A Landau-level droplet of six bosons at L = 19 with Gaussian repulsion: bounds from smaller clusters

Six bosons in the plane are restricted to one Landau level, with orbitals of angular momentum 0, 1, 2, … and total angular momentum L = 19, which leaves 235 states. A pair of relative angular momentum m (even) has the energy V_m = (3/4)^m, as for a Gaussian potential in the lowest level. Bound the least interaction energy E.

Bounds are rounded outwards (lower ones down, upper ones up), the certificate's constant down, and the first term of each S(x) up. Gaps come from the printed numbers.

The energy is Σ V_m n_m, where n_m ≥ 0 is the mean number of pairs with that m, so conditions on the n_m bound it from below. The m of the 15 pairs sum to 6/2 times the part of L that isn't in the centre of mass, so Σ m n_m ≤ 6·19/2 = 57, a mean m ≤ 19/5. The optimum, on the convex hull of V_m, is n₂ = 1.5 and n₄ = 13.5, with V₂ = 9/16 and V₄ = 81/256, so E ≥ 1.5·(9/16) + 13.5·(81/256) → 5.11.

The guiding-centre structure factor at wave number √x is a mean square. Averaged over directions, that says S(x) = 3 exp(x/2) + Σ n_m L_m(x) ≥ 0, with Laguerre's L_m. With the first term rounded up, that optimum has S(0.8) ≈ 4.48 + 1.5·(−0.280) + 13.5·(−0.604) ≈ −4.1. Imposing it at 19 points up to x = 5 gives 5.99, at n₀ ≈ 2.55, n₄ ≈ 8.85 and n₆ ≈ 3.60 (rounded afterwards). The rounded certificate is V_m ≥ 0.7833 − 0.0841 m + 0.216 L_m(0.8) for m = 0, 2, …, 18, so E ≥ 15·0.7833 − 0.0841·57 − 0.216·4.48 ≥ 5.98. The unrounded certificate, which isn't printed, proves the stronger 5.99.

Clusters give another bound. Let e_k(M) be the least energy of k particles with angular momentum M. Any k of the six have the same energy per pair as the whole, and a mean internal M ≤ 19(k − 1)/5, so the lower convex hull of e_k over all M ≤ 19 bounds that energy. Only M near the mean are listed, but the hull also takes in the others, bounded by diagonalization or by the hull for k − 1.
k = 3, mean M ≤ 38/5: for M = 3 to 12, e₃ ≥ 2.0156, 1.9028, 1.6823, 1.3439, 1.3439, 1.166, 0.9005, 0.9005, 0.8258, 0.6022. The hull rests on M = 6 and 9, so E ≥ (15/3)·[(7/15)·1.3439 + (8/15)·0.9005] ≥ 5.53.
k = 4, mean M ≤ 57/5: for M = 7 to 16, e₄ ≥ 3.4028, 3.0797, 2.9514, 2.7458, 2.5475, 2.2417, 2.2417, 2.0862, 1.8947, 1.6543. The hull rests on M = 8 and 12, so E ≥ (15/6)·[(3/20)·3.0797 + (17/20)·2.2417] ≥ 5.91.
k = 5, mean M ≤ 76/5: for M = 11 to 19, e₅ ≥ 5.2752, 4.9443, 4.6724, 4.4772, 4.1631, 4.0355, 3.8497, 3.6539, 3.5048. The hull rests on M = 15 and 18, so E ≥ (15/10)·[(14/15)·4.1631 + (1/15)·3.6539] ≥ 6.19.

From above, the best single configuration, in the orbitals 0¹ 3⁴ 7¹ (exponents are occupations), has n₀, n₂, …, n₁₄ ≈ 3.83, 4.64, 2.55, 2.86, 0.19, 0.94, 0, 0 and, from all its unrounded n_m, E ≤ 7.83. Diagonalization gives 2.05, 4.77, 3.60, 2.52, 1.42, 0.57, 0.07, 0.001 and E ≤ 6.50.
bound | largest matrix | E ≥ | gap/6.50 | time
pairs | 1 | 5.11 | 21% | –
pairs and S(x) | 1 | 5.99 | 7.8% | 3 ms
k = 3 | 19 | 5.53 | 15% | 10 ms
k = 4 | 64 | 5.91 | 9.1% | 20 ms
k = 5 | 164 | 6.19 | 4.8% | 30 ms

For L = 16 to 21, the best of these methods, rerun at each L, put E in [7.08, 7.19], [6.77, 6.98], [6.47, 6.60], [6.19, 6.50], [5.96, 6.18], [5.73, 5.93]. So it falls strictly on reaching L = 17, 18, 20 and 21, where the lowest state can't be a centre-of-mass excitation.